Ground-state energy in 3 dimensions of matter with the softened repulsion 1/(r² + 2)²

Identical classical particles lie in 3 dimensions at mean density 1, with the pair energy v(r) = 1/(r² + 2)². Bound e₀, the infimum of the energy per particle e over all periodic configurations, with any cell and any number of particles in it.

Bounds are rounded outwards (lower ones down, upper ones up). Gaps come from the printed bounds.

The potential is a mixture of Gaussians, v = ∫ exp(−τr²) dμ with dμ = τ exp(−2τ) dτ. Each is positive and has a positive transform, so it contributes at least the larger of 0 and [(π/τ)^(3/2) − 1]/2. So split v at τ = π into the narrow part s and the wide part w, with ŵ(k) = ∫₀^π (π/τ)^(3/2) exp(−π²k²/τ) dμ. Poisson summation gives
e = b + ½ Σ n s(r) + ½ Σ m ŵ(k),
where n is the mean number of partners at distance r, m ≥ 0 is the Bragg intensity at |k| > 0 (1 for each reciprocal vector of a lattice), and transforms use exp(−2πik·x). Both sums are nonnegative, as in Onsager's argument, so e₀ ≥ b = [ŵ(0) − w(0)]/2 ≈ (6.9761232 − 0.2465998)/2, which rounds down to 3.3647617.

Crystals, with both sums taken over all shells and their tails bounded:
crystal | first two r (n) | ½ Σ n s | first two k (m) | ½ Σ m ŵ | e, at most
bcc | 1.091 (8), 1.26 (6) | 0.000229 | 1.122 (12), 1.587 (6) | 0.001411 | 3.366402
fcc | 1.122 (12), 1.587 (6) | 0.000228 | 1.091 (8), 1.26 (6) | 0.001455 | 3.366445
ideal hcp | 1.122 (12), 1.587 (6) | 0.000228 | 1.029 (1.5), 1.091 (2) | 0.001463 | 3.366453
A15 | 1 (1.5), 1.118 (6) | 0.000237 | 1 (1.5), 1.118 (6) | 0.001572 | 3.366571
simple cubic | 1 (6), 1.414 (12) | 0.0002986 | 1 (6), 1.414 (12) | 0.0024207 | 3.367481
diamond | 0.866 (4), 1.414 (12) | 0.000470 | 0.866 (4), 1.414 (12) | 0.005714 | 3.370946

The sums can't both be small. For any radial Schwartz function g, Σ n g(r) − Σ m ĝ(k) = ĝ(0) − g(0), so g ≤ s and ĝ ≥ −ŵ give Cohn and Kumar's bound e₀ ≥ b + [ĝ(0) − g(0)]/2. One shell, the same in r and k, satisfies this identity for every cubic in x = πr² times e⁻ˣ if 8x² − 42x + 35 = 0 and n = m = eˣ/((4/3)x − 1). The larger root is x = 4.211, so r = 1.1578 and n = 14.61. A cubic can thus gain at most (14.61/2)(2.853×10⁻⁵ + 0.0001641), which rounds up to 0.00141. With x = πr² and y = πk², the transform takes x, x², x³ times e⁻ˣ to 1.5 − y, 3.75 − 5y + y², 13.125 − 26.25y + 10.5y² − y³ times e⁻ʸ. So
g = (−0.00843 − 0.000316x + 0.00192x² − 0.000301x³) e⁻ˣ has
ĝ = (−0.005654625 − 0.00138275y − 0.0012405y² + 0.000301y³) e⁻ʸ.
Interval arithmetic proves both inequalities for this pair, which gains 0.0013876875: e₀ ≥ 3.36614.

Optimized polynomials, verified in the same way. Gaps are relative to the correlation energy, 0.1230, by which the upper bound undercuts the 3.4894 of uncorrelated particles. The shells (uncertified) are the first with a weight over 0.001 in the relaxed optimum, the cheapest n, m ≥ 0 that obey Poisson's formula to that degree. No configuration need have them.
degree | r (n) | k (m) | lower bound | gap | seconds
3 | 1.158 (14.6) | 1.158 (14.6) | 3.366169 | 0.19% | 0.06
7 | 1.144 (13.5), 1.918 (33.5) | 1.144 (13.5), 1.918 (33.5) | 3.366259 | 0.12% | 0.07
11 | 1.142 (13.4), 1.886 (27.8) | 1.142 (13.4), 1.886 (27.8) | 3.366267 | 0.11% | 0.1
19 | 1.142 (13.4), 1.871 (25) | 1.142 (13.4), 1.871 (25) | 3.366269 | 0.11% | 0.2
31 | 1.142 (13.4), 1.871 (24.9) | 1.142 (13.4), 1.871 (24.9) | 3.366269 | 0.11% | 0.3
So 3.366269 ≤ e₀ ≤ 3.366402.

On the bcc crystal, the slack n (s − g)/2 or m (ŵ + ĝ)/2 of the last g is shared as 21.6% at r = 1.091, 34.4% at r = 1.26, 2.6% at r = 1.782, 7.7% at k = 1.122, 30.5% at k = 1.587, 1.1% at k = 1.944 and 2.1% farther out.

With the g of degree 31, Σ n (s − g) is at most twice the gap of 0.000133 in any configuration at least as good as the best crystal here. For r ≤ 0.9, s − g ≥ 0.00032, so a particle averages at most 0.84 partners there, where an ideal gas has 3.1.